Free energy of the spin-½ XXZ model on the stacked Lieb lattice at T = 10

The infinite stacked Lieb lattice has sites A, B and C in each cell (x,y,z). The bonds are A–A(0,0,1), A–B, A–B(−1,0,0), A–C, A–C(0,−1,0), B–B(0,0,1), C–C(0,0,1) and their translates, where a bare letter means cell 0. Each site has Pauli matrices X, Y, Z, and H is the sum of −XᵢXⱼ − YᵢYⱼ − 4 ZᵢZⱼ over bonds. Bound f = −T ln tr e^(−H/T) per site.

Bounds are rounded outwards (lower ones down, upper ones up). Gaps and their scale Δ come from the printed numbers, and Δ is rounded up.

Cover the lattice with copies of a tile of N sites. The product of their Gibbs states gives Nf ≤ −T ln tr e^(−H_tile/T) + ⟨cut bonds⟩ (Gibbs–Bogoliubov). For a lower bound, put bonds related by H's symmetries in one class, and divide each coupling in the tile by the share of its class that the tiles keep. H is then the mean of that tiling's symmetric images, and as f is concave in H, Nf is at least the scaled tile's free energy.

The tile 1 = A, 2 = B, 3 = C has these levels, with Sᶻ = ΣZᵢ/2.
Sᶻ = ±1/2: on ↑↑↓, ↑↓↑, ↓↑↑, [0, 0, −2; 0, 0, −2; −2, −2, 8] gives 4 − 2√6, 0, 4 + 2√6
Sᶻ = ±3/2: −8
The trace is 2e^(4/5) + 2e^(0.0899) + 2 + 2e^(−0.8899) ≈ 9.4606, and the cut bonds average zero, so f ≤ −7.4904. It lacks a class of bond, and so gives no lower bound.

These are the bounds from the most compact tiles found, with times that leave out that search.
N | bonds kept | f ≥ | f ≤ | time
3 | 2 of 7 | – | −7.4904 | <0.01 s
6 | 7 of 14 | −11.0330 | −7.9733 | 0.02 s
9 | 12 of 21 | −10.7225 | −8.1389 | 0.07 s
12 | 17 of 28 | −10.5907 | −8.2225 | 3 s

Now order the sites by z, then y, then x, then letter. Give each a shield, a few earlier sites, and let h be its bonds to earlier sites. By strong subadditivity, f is at least the mean over sites of ⟨h⟩ − T[S(site and shield) − S(shield)]. Each term alone is at least −T ln λmax(R), where R is e^(−h/T) traced over the site.
A has the earlier neighbours B(−1,0,0), C(0,−1,0), A(0,0,−1), and R has eigenvalues 2.176 (×4), 2.273 (×2), 3.655 (×2). Its shield then grows by C(0,0,−1), B(0,0,−1).
B has the earlier neighbours A, B(0,0,−1), and R has eigenvalues 2.000, 2.063, 2.699 (×2). Its shield then grows by C(1,−1,0), A(1,0,−1), C(1,0,−1).
C has the earlier neighbours A, C(0,0,−1), and R has eigenvalues 2.000, 2.063, 2.699 (×2). Its shield then grows by A(0,1,−1), B(0,1,−1), C(0,1,−1).
So −(10/3) ln(3.655 × 2.699 × 2.699) gives f ≥ −10.94. The Markov entropy decomposition instead minimizes that mean over density matrices that agree wherever their images under H's symmetries overlap, with shields grown to k sites. Its gap to the best tiling's f ≤ −8.2225 is given relative to Δ = 3.00, the most that the best lower bound lets f lie below −T ln 2.
k | unknown averages | f ≥ | gap/Δ | time
2 | 18 | −10.7918 | 86% | 0.2 s
3 | 44 | −10.1469 | 64% | 0.3 s
4 | 165 | −10.0075 | 60% | 0.9 s
5 | 536 | −9.9234 | 57% | 5 s

These are some uncertified averages in the density matrices that attain those bounds, with a dash where none of them holds the sites.
average | k = 2 | k = 3 | k = 5
⟨XX⟩ on A, A(0,0,1) | 0.010 | 0.026 | 0.020
⟨ZZ⟩ on A, A(0,0,1) | 0.728 | 0.744 | 0.788
⟨XX⟩ on A, B | 0.011 | 0.015 | 0.015
⟨ZZ⟩ on A, B | 0.727 | 0.766 | 0.768
⟨XX⟩ on B, B(0,0,1) | 0.011 | 0.032 | 0.024
⟨ZZ⟩ on B, B(0,0,1) | 0.727 | 0.685 | 0.701
⟨ZZ⟩ on B(−1,0,0), C(0,−1,0) | 0.997 | 0.767 | 0.695
⟨ZZ⟩ on B(−1,0,0), A(0,0,−1) | 0.997 | 0.768 | 0.736
⟨ZZ⟩ on A, C(1,−1,0) | – | 0.990 | 0.839

With translations as the only lattice symmetry, k = 4 gives −10.2710. For comparison, the high-temperature series −T ln 2 − 21T⁻¹ + (28/3)T⁻² − (1169/6)T⁻³ is no bound. It is set beside the bounds on f here.
T | k = 4 ≥ | tiles ≤ | series
40 | −28.290 | −28.042 | −28.248
20 | −15.119 | −14.495 | −14.914
10 | −10.008 | −8.222 | −9.133
5 | −9.344 | −6.117 | −8.851
5/2 | −9.334 | −5.813 | −21.109